Diffusion coefficient of a lattice gas whose particles have two internal states

Each site of an infinite chain is empty (0) or holds one particle, in state X or Y. Strings of adjacent sites change at these rates:
X0 ⇌ 0X: 1 both ways
X ⇌ Y: 1/4 forward, 1/8 back
XX ⇌ YY: 1 forward, 1/4 back
In equilibrium the sites are independent, and 0, X, Y have probabilities 1/2, 1/6, 1/3. Particles are conserved, so there is no gap: if nothing else is conserved, hydrodynamics predicts that a wave of small wave number k relaxes at the rate Dk². Bound the Green–Kubo coefficient D.

Bounds are rounded outwards (lower ones down, upper ones up). Percentages come from the printed bounds, and the one after “at least” is rounded down.

The density is 1/2, and the particle number's variance per site is χ = 1/4. By the Varadhan–Spohn formula, Dχ is the infimum of ΣPc(d + δG)². The sum is over the forward moves, of probability P, rate c and particle displacement d, and δG is the change in any weighted count G of local patterns. G = 0 gives Dχ ≤ (1/12) = 1/12, so D ≤ 1/3.

Upper bounds. Let N count a pattern, with * for any site. Scaling one count optimally removes b²/A, where b = ΣPc·d·δG and A = ΣPc·δG². For G = N(XY) − N(YX), the flux Pc splits by (d, δG), apart from (0, 0), as (0, −1): 5/288, (0, 1): 5/288, (1, 0): 1/27, (1, 1): 1/27, (1, 2): 1/108. The distinct gains from a pattern of up to 3 sites that contains no 0, alone or less its mirror image:
G | b | A | D ≤
N(XY) | 1/36 | 71/1296 | 0.2770
N(XXY) | 1/216 | 239/11664 | 0.3292
N(XYY) | 1/108 | 71/2916 | 0.3193
N(XY) − N(YX) | 1/18 | 47/432 | 0.2199
N(XXY) − N(YXX) | 1/108 | 461/15552 | 0.3218
N(XYY) − N(YYX) | 1/54 | 173/3888 | 0.3026
Together, N(XY) − N(YX), N(X*Y) − N(Y*X) and N(XYY) − N(YYX) have A = [[423,−90,159], [−90,477,81], [159,81,173]]/3888 and b = (1/18, 0, 1/54). The weights −A⁻¹b = (−0.637, −0.162, 0.245) remove b·A⁻¹b, and give D ≤ 0.2099.

Lower bounds. Take other reversible rates a, of either sign, on the same moves, such that forward minus backward rates in a window equal h(window less its last site) − h(window less its first). Then ΣPa·δG = 0 for every G, and Cauchy–Schwarz gives Dχ ≥ (ΣPad)²/Σ(Pa²/c).
With each rule padded to 2 sites (an odd extra site goes on the right), take a = 1 for X0→0X, 2 for XX→YX, 1 for XY→YY, −2 for XX→YY, and otherwise 0. Then h = [X], where brackets test a pattern. So Dχ ≥ (1/12)²/(31/36), and D ≥ 1/31.
With each rule padded to 3 sites (an odd extra site goes on the right), take a = 3 for X00→0X0, 3 for X0X→0XX, 3 for X0Y→0XY, 2 for 0XX→0YX, 2 for 0XY→0YY, −2 for XX0→XY0, −2 for YX0→YY0, and otherwise 0. Then h = 3[X*] − 2[XX] − 2[XY] + [YX] + [YY]. So Dχ ≥ (1/4)²/(25/12), and D ≥ 3/25.

Optimizing over all patterns, or all such rates, within a window:
sites | independent choices of a | D ≥ | D ≤ | seconds
2 | 1 | 0.03225 | 0.2199 | <0.01
3 | 3 | 0.1200 | 0.2031 | 0.01
4 | 10 | 0.1578 | 0.1989 | 0.06
5 | 28 | 0.1847 | 0.1978 | 0.6
6 | 87 | 0.1902 | – | 0.6

So 0.1902 ≤ D ≤ 0.1978, a width of 3.8% of the upper bound. The uncorrelated estimate G = 0 is too high by at least 68%. With the same rates at other densities (a on 5 sites, G on 4):
density | bound from G = 0 | D ≥ | D ≤
1/10 | 0.3334 | 0.2780 | 0.2894
1/4 | 0.3334 | 0.2276 | 0.2441
3/4 | 0.3334 | 0.1644 | 0.1728
9/10 | 0.3334 | 0.1573 | 0.1619